A sum of squares for a Heisenberg magnet on a graph of six sites and nine bonds

Site i has spin sᵢ and spin vector Sᵢ (ħ = 1). Enclose the lowest eigenvalue E₀ of
  H = S₁·S₂ + S₁·S₃ + S₁·S₄ + 2S₂·S₄ + S₂·S₅ + 2S₃·S₄ + S₃·S₅ + 3S₄·S₅ + 2S₅·S₆, with all spins 1/2

Bounds are rounded outwards (lower ones down, upper ones up). Percentages come from the rounded numbers as printed.

The aim is to write the energy as a constant plus squares A†A, whose means cannot be negative. Write [i j] for 4Sᵢ·Sⱼ. For spins ½, [i j]² = 3 − 2[i j] and [i j][j k] + [j k][i j] = 2[i k]. H is unchanged by the site permutation (2 3). Average the ground state over the group that this generates, and write ≃ between operators that then have equal means. Let K = 4H ≃ 2[1 2] + [1 4] + 4[2 4] + 2[2 5] + 3[4 5] + 2[5 6], and take
  A₁ = 7 + [2 5] + 2[4 5] + 2[5 6]
    A₁² = 76 + 12[2 5] + 20[4 5] + 20[5 6] + 4[2 4] + 4[2 6] + 8[4 6]
  A₂ = 6 + [1 4] + 2[2 4] + 2[3 4] + [4 5]
    A₂² = 66 + 10[1 4] + 16[2 4] + 16[3 4] + 10[4 5] + 4[1 2] + 4[1 3] + 2[1 5] + 8[2 3] + 4[2 5] + 4[3 5] ≃ 66 + 10[1 4] + 32[2 4] + 10[4 5] + 8[1 2] + 2[1 5] + 8[2 3] + 8[2 5]
  A₃ = 4 + [1 2] + [1 3]
    A₃² = 22 + 6[1 2] + 6[1 3] + 2[2 3] ≃ 22 + 12[1 2] + 2[2 3]
  A₄ = 9 + 3[2 4] + 3[3 4] − 5[4 6]
    A₄² = 210 + 36[2 4] + 36[3 4] − 140[4 6] + 18[2 3] − 30[2 6] − 30[3 6] ≃ 210 + 72[2 4] − 140[4 6] + 18[2 3] − 60[2 6]
Let W = 18A₁² + 18A₂² + 18A₃² + A₄², and compare it with the energy term by term:
operator | coefficient in W | in 180K
[1 2] | 18·8 + 18·12 = 360 | 360
[1 4] | 18·10 = 180 | 180
[2 4] | 18·4 + 18·32 + 72 = 720 | 720
[2 5] | 18·12 + 18·8 = 360 | 360
[4 5] | 18·20 + 18·10 = 540 | 540
[5 6] | 18·20 = 360 | 360
[2 6] | 18·4 − 60 = 12 | 0
[4 6] | 18·8 − 140 = 4 | 0
[1 5] | 18·2 = 36 | 0
[2 3] | 18·8 + 18·2 + 18 = 198 | 0
1 | 18·76 + 18·66 + 18·22 + 210 = 3162 | 0
So 180K ≃ W − 3162 − 12[2 6] − 4[4 6] − 36[1 5] − 198[2 3]. As ⟨W⟩ ≥ 0 and each bracket is −3 or 1, 4E₀ ≥ (−3162 − 12 − 4 − 36 − 198)/180 = −853/45 ≥ −18.9556.

For an upper bound, take 2a + 3b − c, where a = (1,2)(3,4)(5,6), b = (1,3)(2,4)(5,6), c = (1,4)(2,5)(3,6) are products of singlets (↑↓ − ↓↑)/√2. Between two of them, Sᵢ·Sⱼ is −3/4 or 3/4 times the overlap if their bonds link i to j in an odd or even number of steps, and otherwise 0. So
  ⟨a|H|a⟩ = (3/4)(−1 − 2 − 2) = −15/4
  ⟨a|b⟩ = 1/2, ⟨a|H|b⟩ = (3/8)(−1 − 1 + 1 − 2 − 2 − 2) = −21/8
  ⟨a|c⟩ = −1/4, ⟨a|H|c⟩ = (−3/16)(−1 + 1 − 1 + 2 − 1 − 2 + 1 − 3 − 2) = 9/8
  ⟨b|H|b⟩ = (3/4)(−1 − 2 − 2) = −15/4
  ⟨b|c⟩ = 1/4, ⟨b|H|c⟩ = (3/16)(1 − 1 − 1 − 2 − 1 + 2 + 1 + 3 − 2) = 0
  ⟨c|H|c⟩ = (3/4)(−1 − 1) = −3/2
and ⟨H⟩ = [4·(−15/4) + 12·(−21/8) − 4·(9/8) + 9·(−15/4) − 3/2]/[4 + 12·(1/2) − 4·(−1/4) + 9 − 6·(1/4) + 1] = −115/26 ≤ −4.4230.

Hence −4.7389 ≤ E₀ ≤ −4.4230, a gap of 7.1% of the trial energy's depth below the spectrum's mean (at 0). Numerically (uncertified) E₀ ≈ −4.5000, so the lower bound has 76% of the slack.